An electron in an island with two mirror planes and 11 facets

In nm, the crystal is cut out by z ≥ 0, x + y ≤ 5, x + y + z ≤ 6 and y + 2z ≤ 11, with their images under sign changes of x and y. Bound the lowest eigenvalue λ of the continuum −∇² with hard walls, and the confinement energy 38.1λ/m meV for an effective mass of m = 0.2 electron masses.

Bounds are rounded outwards (lower ones down, upper ones up). Gaps, percentages and energies in meV come from the printed bounds.

facet | copies | corners | area | distance from (0, 0, 2) | copies×area/distance
z = 0 | 1 | (0, −5, 0), (5, 0, 0), (0, 5, 0), (−5, 0, 0) | 50 | 2 | 25
x + y = 5 | 4 | (5, 0, 0), (0, 5, 0), (0, 5, 1), (5, 0, 1) | 5√2 | 5√2/2 | 8
x + y + z = 6 | 4 | (5, 0, 1), (0, 5, 1), (0, 1, 5), (1/2, 0, 11/2) | 49√3/4 | 4√3/3 | 147/4
y + 2z = 11 | 2 | (−1/2, 0, 11/2), (1/2, 0, 11/2), (0, 1, 5) | √5/4 | 7√5/5 | 5/14

The volume is 100/3 + 100/3 + 196/3 + 7/6 = 799/6, and a ball of that volume has a lower level (Faber–Krahn), so λ ≥ 0.9834. A trial state that is constant on scaled copies of the surface gives λ ≤ π²Σ(area/distance)/(3×volume) ≈ π²×70.107/(3×133.17), at most 1.732.

The section at height z has the area S = 50 for 0 ≤ z ≤ 1, 72 − 24z + 2z² for 1 ≤ z ≤ 5 and 22 − 4z for 5 ≤ z ≤ 11/2. By Faber–Krahn in the plane it costs at least V = (2.4048255…)²π/S, so the lowest level of −f″ + Vf is a lower bound. With each slab's least V, integrate −f″ + Vf = 1.11f downwards from f(11/2) = 0:

down to z | largest S | V ≥ | −f′/f
5.25 | 1.000 | 18.1 | 5.32
5 | 2.000 | 9.08 | 3.28
4.75 | 3.125 | 5.81 | 2.49
4.5 | 4.500 | 4.03 | 2.00
4.25 | 6.125 | 2.96 | 1.65
4 | 8.000 | 2.27 | 1.38
3.75 | 10.13 | 1.79 | 1.15
3.5 | 12.50 | 1.45 | 0.963
3.25 | 15.13 | 1.20 | 0.794
3 | 18.00 | 1.00 | 0.640
2.75 | 21.125 | 0.860 | 0.497
2.5 | 24.50 | 0.741 | 0.359
2.25 | 28.13 | 0.645 | 0.221
2 | 32.00 | 0.567 | 0.080
1.75 | 36.13 | 0.502 | −0.073
1.5 | 40.50 | 0.448 | −0.245
1.25 | 45.13 | 0.402 | −0.453
1 | 50.00 | 0.363 | −0.726
0.75 | 50.00 | 0.363 | −1.12
0.5 | 50.00 | 0.363 | −1.84
0.25 | 50.00 | 0.363 | −3.80
0 | 50.00 | 0.363 | −112

With no node, λ ≥ 1.11. Among states even under x → −x and y → −y, Liu's Crouzeix–Raviart bound (9319 faces) puts the first two levels above 1.19 and 2.32. Given the second, Lehmann–Goerisch turns each Ritz upper bound into a lower one, here with polynomials on 72 tetrahedra:

degree | functions | lower | upper | gap/upper | time
2 | 78 | 1.286 | 1.349 | 4.7% | 20 ms
3 | 282 | 1.3184 | 1.3217 | 0.25% | 40 ms
4 | 692 | 1.32011 | 1.32029 | 0.014% | 80 ms
6 | 2418 | 1.320208 | 1.320226 | 0.0014% | 0.5 s

With 1.320208 ≤ λ ≤ 1.320226, the energy is 251.499 to 251.504 meV, of which Faber–Krahn proves 74% and the slices 84%. The lowest level that is odd under x → −x lies in [2.3186, 2.3201], by the same method, so it is 190.19 to 190.48 meV higher. The lowest level that is odd under y → −y lies in [2.3186, 2.3201], by the same method, so it is 190.19 to 190.48 meV higher.